A pseudospin-9/2 Bose gas with collision energies 8, 0, 7, 3, 3: bounds for all particle numbers

N bosons share the 10 states of a pseudospin f = 9/2, such as the lowest Landau level of a sphere with 9 vortices. With n_F the number of pairs of total spin F = 1, 3, 5, 7, 9,
H = 8 n₁ + 7 n₅ + 3 n₇ + 3 n₉.
Bound the ground-state energy E_N for every N, and the energy per pair e = lim 2E_N/N².

Bounds are rounded outwards (lower ones down, upper ones up), and the certificate's constant and x_F terms down. Gaps and percentages come from the printed numbers.

The energy per pair is linear in the fractions x_F of pairs with each F, and any condensate bounds it from above. In one Zeeman state the x_F are squared Clebsch–Gordan coefficients, and the energies are about 3 for |9/2⟩, 3 for |7/2⟩, 4.292 for |5/2⟩, 3.019 for |3/2⟩ and 3.953 for |1/2⟩. The lowest has x = (0, 0, 0, 8/17, 9/17). Among all superpositions of two Zeeman states, the following have the two lowest interior minima. The state √p |7/2⟩ + √(1 − p) |−3/2⟩ has 3 p² + (1295/429) (1 − p)² + (124/33) p(1 − p), which is 78233/32010 ≤ 2.445 at p = 489/970. The state √p |7/2⟩ + √(1 − p) |−1/2⟩ has 3 p² + (1696/429) (1 − p)² + (2254/429) p(1 − p), which is at most 2.919 at p = 569/729. Varying all 10 amplitudes gives e ≤ 2.423, with x ≈ (0.0004, 0.2825, 0.0669, 0.4183, 0.2319).

For k = 1, …, 9, the rank-k multipole's square, N + 2 Σ R_k(F) n_F with the 6j symbol R_k(F) = 10{9/2 9/2 F; 9/2 9/2 k}, isn't negative. So G_k = Σ R_k(F) x_F ≥ −1/(N − 1), which tends to 0. Minimizing over the x_F under such conditions bounds e from below. Start from e ≥ 0 at x₃ = 1, and each time impose the violated one that gains most. Bounds come from the unrounded minima.
1. G₇ = (5746 x₁ − 11424 x₃ + 19176 x₅ + 4603 x₇ + 81 x₉)/43758 is −0.261 there. Imposing G₇ ≥ 0 gives e ≥ 2.138, at x₃ ≈ 0.287 and x₇ ≈ 0.713. In its place, G₄ (which was −0.40) would give 1.831, G₁ (which was −0.76) would give 1.442 and G₆ (which was −0.19) would give 1.179.
2. G₂ = (58 x₁ + 23 x₃ − 19 x₅ − 32 x₇ + 36 x₉)/66 is −0.246 there. Imposing G₂ ≥ 0 gives e ≥ 2.399, at x₃ ≈ 0.200, x₇ ≈ 0.491 and x₉ ≈ 0.309. In its place, G₃ (which was −0.16) would give 2.334 and G₁ (which was −0.12) would give 2.250.
3. G₃ = (−4550 x₁ + 555 x₃ + 2709 x₅ − 1568 x₇ + 1764 x₉)/6006 is −0.019 there. Imposing G₃ ≥ 0 gives e ≥ 2.409, at x₃ ≈ 0.249, x₅ ≈ 0.039, x₇ ≈ 0.450 and x₉ ≈ 0.262.
All 9 now hold. As Σ x_F = 1,
8 x₁ + 7 x₅ + 3 x₇ + 3 x₉ ≥ 2.4096 + 10.436 G₇ + 0.76389 G₂ + 0.52527 G₃ + 3.9466 x₁,
so for every N, 2.4096 N(N − 1) − 11.72516 N ≤ 2E_N ≤ 2.423 N(N − 1). This certificate is rounded.

Unrounded, the best condensate has, for k ≤ 8, G₁ ≈ 0.0040, G₂ ≈ 0.0032, G₃ ≈ 0.015, G₄ ≈ 0.022, G₅ ≈ 0.29, G₆ ≈ 0.078, G₇ ≈ 6.7×10⁻⁵, G₈ ≈ 0.16. With its energy rounded up to 2.423, the excess of 0.0134 over 2.4096 comes from the certificate's terms (multiplier times value in the unrounded state), led by 0.52527·0.0149 for G₃ (58%), 0.76389·0.00316 for G₂ (18%), 3.9466·0.000353 for x₁ (10%) and 10.436·6.69×10⁻⁵ for G₇ (5%). The other 9% is rounding.

Any q of the bosons have at least the q-particle ground energy, so that energy per pair also bounds e. It can be taken for the plain H, or after subtracting the best multiples of the G_k.
q | levels | e ≥, plain | e ≥, with G_k | gap | time
2 | 5 | 0.000 | 2.409 | 1.1% | <1 ms
3 | 15 | 1.330 | 2.409 | 1.1% | 0.1 s
4 | 43 | 1.693 | 2.409 | 1.1% | 0.2 s
6 | 227 | 1.971 | 2.409 | 1.1% | 0.8 s
8 | 910 | 2.064 | 2.409 | 1.1% | 3 s
Gaps are shares of 203/55 − 2.423, the gain over the mean pair energy. So 2.409 ≤ e ≤ 2.423. With the energy capped at that upper bound, the linear program proves that the optimal condensate has x₁ ≤ 0.004 and a spin per boson, √(24.75 G₁), of at most 1.87.

At finite N, the bounds on E_N are:
N | ≥ (same certificate) | ≥ (linear program at this N) | ≤ (diagonalization) | ≤ (condensate)
5 | −5.3 | 9.6 | 18.4 | 24.3
6 | 0.9 | 16.8 | 29.6 | 36.4
8 | 20.5 | 38.2 | 57.9 | 67.9
9 | 33.9 | 51.9 | 76.7 | 87.3
12 | 88.6 | 107.1 | 145.8 | 160.0